Orientation of CCCS in 60 kV/cm

Treat CCCS as a rigid linear rotor with B = 2.898 GHz. A static field of 60 kV/cm acts on its dipole of 3.79 D (B3LYP/def2-TZVPPD). The coupling is 0.5034 GHz per D·kV/cm. In units of B, rounded, with constants dropped and nuclear spin ignored,

H = J² − 39.5 cos θ,

where θ is the angle between axis and field. The angular momentum J has projection M = 0 on the field. Bound the lowest energy E in this sector, and its ⟨cos θ⟩. All claims are about this model, not about experiment.

Bounds, including derived ones and the tabulated min U and max U, are rounded outwards (lower ones down, upper ones up). Slacks come from the printed numbers.

Put c = cos θ and write the state's θ dependence as f(c). Then H takes f to −(1 − c²)f″ + 2cf′ + (−39.5c)f. Dropping the derivatives gives E ≥ −39.50, from c = 1. The field-free state f = 1 has ⟨c⟩ = 0 and ⟨c²⟩ = 1/3, so E ≤ 0.00.

For f = exp(∫W dc) the local energy is

U = −39.5c + 2cW − (1 − c²)(W′ + W²),

and Barta's inequalities put E between its least and greatest values on [−1, 1]. The least is concave in W, so finding a good polynomial W is a convex problem.

W = 4.2 gives U = −17.64 − 31.1c + 17.64c², with minimum −31.348 at c = 0.88.

W = 5.215 − 1.034c gives U ≈ −26.16223 − 18.28538c + 23.02507c² − 10.78462c³ + 1.06916c⁴, with minima −31.1386 at c = 0.79 and −31.1380 at c = 1.

W = 5.60609 − 1.8486c + 0.4327c² gives U ≈ −29.579645 − 8.426384c + 17.613613c² − 17.396258c³ + 8.081603c⁴ − 1.599778c⁵ + 0.187229c⁶, with minima −31.12138 at c = 0.65 and −31.12133 at c = 0.94.

In the table, Ritz's upper bound uses a polynomial f of one degree more than W. Degree 25 gives E ≤ −31.11951887, which is 31.1 below the field-free state's energy. Slack is the distance from min U up to that bound, relative to 31.1. The moments are those of the dual optimum, an uncertified distribution on the lowest points of U.

degree of W | min U | slack | max U | Ritz | ⟨c⟩ | ⟨c²⟩ | time
0 | −31.35 | 0.74% | 32 | −21.8 | 0.888 | 0.788 | 30 ms
1 | −31.139 | 0.063% | 28 | −28.4 | 0.887 | 0.798 | 60 ms
2 | −31.1214 | 0.0060% | 24 | −30.46 | 0.887 | 0.799 | 90 ms
3 | −31.11980 | 0.00090% | 22 | −31.00 | 0.887 | 0.799 | 100 ms
5 | −31.1195284 | 3.1×10⁻⁵% | 17 | −31.11864 | 0.887 | 0.799 | 200 ms

The state of degree 25 has ⟨c⟩ = 0.887 and ⟨c²⟩ = 0.799. Altogether −31.1195284 ≤ E ≤ −31.11951887, or about −90.18 GHz for CCCS. Barta's lower bound is closer than Ritz's upper one in every row. The constant W = 39.5/2 would make U flat, and the bound exact, if the cos²θ coupling were W² ≈ 390 in place of 0.

E is concave in the coupling x = 39.5 of cos θ, with slope −⟨cos θ⟩. Lower bounds on either side (each from its own W), with the Ritz bound at x (rounded up), therefore enclose the slope. W of degree 0 gives E ≥ −22.56 at x = 29.5 and E ≥ −40.29 at 49.5, so (−22.56 + 31.11)/10 ≤ ⟨cos θ⟩ ≤ (−31.11 + 40.29)/10, or 0.855 ≤ ⟨cos θ⟩ ≤ 0.918. W of degree 1 gives E ≥ −28.484 at x = 36.5 and E ≥ −33.807 at 42.5, so (−28.484 + 31.119)/3 ≤ ⟨cos θ⟩ ≤ (−31.119 + 33.807)/3, or 0.878 ≤ ⟨cos θ⟩ ≤ 0.896. W of degree 5 gives E ≥ −31.030798 at x = 39.4 and E ≥ −31.208274 at 39.6, so (−31.030798 + 31.119518)/0.1 ≤ ⟨cos θ⟩ ≤ (−31.119518 + 31.208274)/0.1, or 0.88720 ≤ ⟨cos θ⟩ ≤ 0.88756. The mean dipole of CCCS along the field is between 3.3624 and 3.3639 D.

Gaps and ratios use the printed bounds unless stated. Intermediate decimals and uncertified values are each rounded from full precision. The final lower bound is the table's at degree 5.